Boundary terms in a cluster bound for the infinite-U Hubbard model on the rectangular lattice at n = 5/8

Spin-½ electrons move on an infinite two-dimensional lattice, and the operators c are projected so that no site is doubly occupied. The bond vectors, in the lattice basis, are of two types:
  α (chains): (1,0), with t = 1
  β (between chains): (0,1), with t = 0.8
Each site has four bonds.

  H = −Σ_bonds t T_ij,

with T_ij = Σ_σ (c†_iσ c_jσ + h.c.) and n_i = n_i↑ + n_i↓. There are n = 5/8 electrons per site, and e is the ground-state energy per site.

Take the cluster 00 01 02 10 11 12 21, with sites numbered 1 to 7 in that order. Sites are named by position, so 10 is the site at (1,0). Which equalities between the means of equivalent operators raise its lower bound on e most, once the weights of H's own terms are optimized?

Bounds are rounded outwards (lower ones down, upper ones up), and a tiny safety margin can shift even round values. Gaps and percentages come from the printed numbers.

Averaging a ground state over the lattice's symmetries keeps its energy and gives equivalent terms equal means. So if a cluster operator h has the same total coefficient, for each type of term, as one cell of H − μ Σ n_i, then e − 0.625μ = ⟨h⟩, which is at least the lowest level λ of h over all sectors of particle number and Sᶻ. Each bound has its own best μ, and a cluster's means refer to a mixture of the lowest states of h with the right density. The cluster has the bonds α 14 25 36 57, β 12 23 45 56. Equal weights give
  h = −0.25(T_14 + T_25 + T_36 + T_57) − 0.2(T_12 + T_23 + T_45 + T_56) − μ[(1/7)(n_1 + n_2 + n_3 + n_4 + n_5 + n_6 + n_7)],
and e ≥ −0.9845 at μ ≈ 1.36. The largest sector has 210 states. Some of the means that should agree are (uncertified)
  T_14 0.671, T_25 0.530, T_57 0.578;
  T_12 0.501, T_45 0.428;
  n_1 0.592, n_2 0.607, n_4 0.634, n_5 0.522, n_7 0.795.
The optimized weights, at μ = 1.12, round to
  h = −0.19(T_14 + T_36)/2 − 0.48 T_25 − 0.33 T_57 − 0.24(T_12 + T_23)/2 − 0.56(T_45 + T_56)/2 − 0.16(n_1 + n_3)/2 − 0.23 n_2 − 0.19(n_4 + n_6)/2 − 0.48 n_5 − 0.06 n_7.
With 0, 1, 2, … electrons the lowest levels are about 0.00, −1.05, −1.41, −1.55, −1.633, −1.634, −1.57, −1.12. The proved minimum gives e ≥ −1.6343 + 1.12 × 0.625 = −0.9343. A separate certificate, not shown, has less rounded coefficients, and its own minimum over all particle numbers gives −0.9336.

Upper bounds come from trial states. Uncorrelated sites, filled at random, have energy 0. A Fermi sea with one fixed spin direction on each site (a net spin of 0.31 per site) gives e ≤ −0.7073. Separate strips holding 7/8 of the bonds, in matrix-product states of bond dimension 120, give e ≤ −0.6984. A gap is the distance from a lower bound to −0.7073, relative to the energy 0.7073 gained over the uncorrelated sites.

If operators F and G are equivalent in the lattice, a multiple of F − G may be added to h, and the best one forces ⟨F⟩ = ⟨G⟩. Below, operators are averaged over the permutations generated by (1 3)(4 6). We write S_i for the spin at i and S_ij = ½ c†_i σ c_j + h.c. (σ being the Pauli matrices). For the five types of operator whose means disagree most, among simple ones on up to three orbitals, imposing just the most violated relation gives
  n_1 T_24 − n_4 T_15, with mean 0.198: e ≥ −0.9266;
  T_24 − T_15, with mean 0.194: e ≥ −0.9275;
  n_1 T_26 − n_4 T_35, with mean 0.147: e ≥ −0.9273;
  S_5·S_12 − S_4·S_12, with mean 0.128: e ≥ −0.9246;
  S_5·S_14 − S_2·S_14, with mean 0.124: e ≥ −0.9230.
Each step below makes such trials and keeps the best, reoptimizing all coefficients. An arrow is a translation, and ~ another symmetry.
step | F | G | their sites | ⟨F⟩, ⟨G⟩ before | both after | lower bound | its rise as a share of the starting gap
1 | S_5·S_14 | S_2·S_14 | 11 00 10 ~ 01 00 10 | −0.064, −0.188 | −0.107 | −0.9230 | 4.7%
2 | n_5 T_47 | n_2 T_15 | 11 10 21 → 01 00 11 | 0.181, 0.004 | 0.047 | −0.9183 | 2.1%
3 | n_1 T_46 | n_4 T_13 | 00 10 12 ~ 10 00 02 | 0.124, −0.083 | 0.126 | −0.9165 | 0.8%
4 | S_4·S_57 | S_1·S_25 | 10 11 21 → 00 01 11 | −0.049, −0.102 | −0.080 | −0.9151 | 0.6%
5 | S_7·S_45 | S_4·S_12 | 21 10 11 ~ 10 00 01 | −0.063, −0.122 | −0.070 | −0.9135 | 0.7%
6 | S_4·S_15 | S_5·S_47 | 10 00 11 ~ 11 10 21 | −0.092, −0.145 | −0.119 | −0.9058 | 3.4%
7 | T_15 | T_24 | 00 11 ~ 01 10 | 0.186, 0.119 | 0.168 | −0.9047 | 0.5%
8 | S_2·S_15 | S_5·S_24 | 01 00 11 ~ 11 01 10 | −0.105, −0.142 | −0.117 | −0.8996 | 2.3%
9 | S_4·S_25 | S_2·S_14 | 10 01 11 ~ 01 00 10 | −0.068, −0.114 | −0.097 | −0.8943 | 2.3%

At step 6 the largest mismatch, 0.061 between T_15 and T_24, would have gained 0.0013, against 0.0077 for the one kept.

Optimizing the weights of H's terms imposes 7 relations and gives −0.9336. Whole families add to that:
family | more relations | lower bound | share of that gap closed
+ S_k·S_ij | 29 | −0.8910 | 19%
+ n_k S_i·S_j | 29 | −0.9077 | 11%
+ n_k T_ij | 29 | −0.9107 | 10%
+ S_i·S_j | 6 | −0.9241 | 4.2%
+ T_ij | 3 | −0.9267 | 3.0%
+ n_k n_i n_j | 10 | −0.9287 | 2.2%
+ n_i n_j | 6 | −0.9290 | 2.0%
+ the families on up to two orbitals together | 15 | −0.9148 | 8.3%
+ the families on up to three orbitals together | 112 | −0.8816 | 23%
The single families' largest mismatches at the optimized weights are S_5·S_12 −0.054 against S_4·S_12 −0.182; n_4 S_3·S_5 −0.029 against n_1 S_2·S_6 −0.111; n_1 T_24 0.169 against n_4 T_15 −0.029; S_1·S_5 −0.028 against S_2·S_4 −0.149; T_24 0.278 against T_15 0.084; n_1 n_3 n_5 0.230 against n_4 n_6 n_7 0.208; n_1 n_5 0.388 against n_4 n_7 0.371.
The last row took 15 s from a warm start, and the nine chosen relations reach 76% of its gain over their starting point.

The gap 0.1743 of the best bound splits among the terms of H by the difference of their uncertified means:
term | coefficient per site | mean in the bound | in the best trial state | part of the gap
T_ij on α bonds | −1 | 0.535 | 0.449 | 0.086
T_ij on β bonds | −0.8 | 0.433 | 0.323 | 0.088

Result: −0.8816 ≤ e ≤ −0.7073, a gap of 25%. The lower bound comes from adding the families on up to three orbitals together, by a separate certificate that is not shown.